The vorticity at which a superconducting ring nucleates in a non-uniform field

The linearized Ginzburg–Landau operator H = (−i∇ − A)² acts on the continuum ring 1/3 < r < 1, with ψ = 0 at r = 1/3 and ∂ψ/∂r = 0 at r = 1. The field is B = −2 + 4r², in the hole too, plus a line of 2/3 flux quanta at the centre, so A_φ = (2/3)/r − r + r³. Which angular factor e^(imφ) has the lowest level E, and what is E?

Bounds are rounded outwards (lower ones down, upper ones up). Gaps come from the printed numbers.

The enclosed flux is Φ = 2/3 − r² + r⁴ quanta, and sector m has the potential (m − Φ)²/r². Since 5/12 ≤ Φ ≤ 2/3, any m < 0 or m > 1 has a higher potential everywhere than the nearer of those two, and can't be lowest. Put r = 1/3 + (2/3)x and call the radial function f(x). For f > 0 obeying the boundary conditions, a sector's lowest level lies within the range of Hf/f (Barta). When its numerator and denominator are expanded in x^j(1 − x)^(n − j), with n the larger degree, Hf/f is a weighted mean of the ratios of their coefficients. Numerical solutions suggest separating the sectors at 3.96.

m = 0: Hf = [−(6561 + 26244x + 26244x²)f″ − (13122 + 26244x)f′ + (8464 − 10304x − 1280x² + 14464x³ − 704x⁴ − 6656x⁵ + 2560x⁶ + 4096x⁷ + 1024x⁸)f]/(2916 + 11664x + 11664x²), with f′(1) = 0.
  f = x(19 − 19x + 24x² − 46x³ + 75x⁴ − 95x⁵ + 87x⁶ − 53x⁷ + 19x⁸ − 3x⁹), f′ = 19 − 38x + 72x² − 184x³ + 375x⁴ − 570x⁵ + 609x⁶ − 424x⁷ + 171x⁸ − 30x⁹,
  Hf/f = (106652 + 267852x + 882762x² − 3304910x³ + 4941709x⁴ + 2028351x⁵ − 18142794x⁶ + 26204324x⁷ − 16716020x⁸ + 4253504x⁹ − 80384x¹⁰ − 123104x¹¹ + 103200x¹² − 480x¹³ − 29696x¹⁴ + 7936x¹⁵ + 3584x¹⁶ − 1536x¹⁷)/(27702 + 83106x + 34992x² − 37908x³ − 18954x⁴ + 30618x⁵ + 10206x⁶ − 123930x⁷ + 225990x⁸ − 202662x⁹ + 93312x¹⁰ − 17496x¹¹).
The ratios are 106652/27702 ≈ 3.850, 2080936/554040 ≈ 3.756, 19673066/5132160 ≈ 3.833, 114602120/29297052 ≈ 3.912, 455191859/115594614 ≈ 3.938, 1314633684/334928844 ≈ 3.925, 2883536298/738711738 ≈ 3.903, 4935679818/1267984692 ≈ 3.893, 6685763695/1716143274 ≈ 3.896, 7199350222/1843046136 ≈ 3.906, 6152511750/1571382828 ≈ 3.915, 4147835868/1058050188 ≈ 3.920, 2182051089/555936858 ≈ 3.925, 878601600/223240212 ≈ 3.936, 261489222/66177162 ≈ 3.951, 53990226/13649796 ≈ 3.955, 6853329/1749600 ≈ 3.917, 400950/104976 ≈ 3.819, all below 3.96.

m = 1: Hf = [−(6561 + 26244x + 26244x²)f″ − (13122 + 26244x)f′ + (4900 + 7840x + 6496x² − 6272x³ − 11072x⁴ − 6656x⁵ + 2560x⁶ + 4096x⁷ + 1024x⁸)f]/(2916 + 11664x + 11664x²).
  f = x(33 − 33x + 38x² − 61x³ + 84x⁴ − 89x⁵ + 64x⁶ − 27x⁷ + 5x⁸), f′ = 33 − 66x + 114x² − 244x³ + 420x⁴ − 534x⁵ + 448x⁶ − 216x⁷ + 45x⁸,
  Hf/f = (198948 + 442170x + 1278148x² − 3445735x³ + 2176034x⁴ + 8658538x⁵ − 20860188x⁶ + 17524461x⁷ − 5185088x⁸ − 72800x⁹ + 44848x¹⁰ − 52320x¹¹ + 4832x¹² + 34304x¹³ − 16128x¹⁴ − 3584x¹⁵ + 2560x¹⁶)/(48114 + 144342x + 55404x² − 59778x³ − 11664x⁴ + 4374x⁵ + 64152x⁶ − 185166x⁷ + 223074x⁸ − 128304x⁹ + 29160x¹⁰).
The ratios are 198948/48114 ≈ 4.135, 3625338/914166 ≈ 3.966, 31784458/7994214 ≈ 3.976, 172287067/42815628 ≈ 4.024, 636965657/157496076 ≈ 4.044, 1703816402/422557560 ≈ 4.032, 3432960006/856461276 ≈ 4.008, 5348047392/1339164252 ≈ 3.994, 6529064410/1633903326 ≈ 3.996, 6261892746/1561726494 ≈ 4.010, 4688301618/1166066118 ≈ 4.021, 2704333959/673196508 ≈ 4.017, 1178181801/294685128 ≈ 3.998, 376096770/94574628 ≈ 3.977, 83409750/20989368 ≈ 3.974, 11493414/2878092 ≈ 3.993, 729000/183708 ≈ 3.968, all above 3.96.

So the ground state has m = 0. Polynomials fitted to flatten Hf/f about the numerical energies, checked exactly, for it and for m = 1, which lies about 0.0826 higher:
degree | E ≥ | E ≤ | m = 1 level ≥ | ≤ | E's gap/splitting | seconds
3 | 0 | 17 | 0 | 16 | 210 | 0.01
4 | 1.5 | 9.5 | 2.0 | 8.5 | 97 | 0.02
6 | 3.3 | 4.6 | 3.61 | 4.45 | 16 | 0.03
8 | 3.85 | 3.98 | 3.954 | 4.038 | 1.6 | 0.03
11 | 3.9099 | 3.9139 | 3.9933 | 3.9956 | 0.048 | 0.03
15 | 3.911854 | 3.911886 | 3.994416 | 3.994433 | 3.9e-4 | 0.06
20 | 3.911869741 | 3.911869809 | 3.994424411 | 3.994424444 | 8.2e-7 | 0.09

The candidate sectors' lowest levels are about 3.91187 (m = 0) and 3.99442 (m = 1).

The lowest sector as B is scaled, with the flux line fixed:
factor | m | lower | upper
0.3 | 1 | 3.7814 | 3.7815
0.55 | 1 | 3.8498 | 3.8499
0.85 | 1 | 3.9432 | 3.9433
1 | 0 | 3.9118 | 3.9119
1.1 | 0 | 3.8831 | 3.8832
So E is lower at factor 1 than at 0.85, although the field is stronger.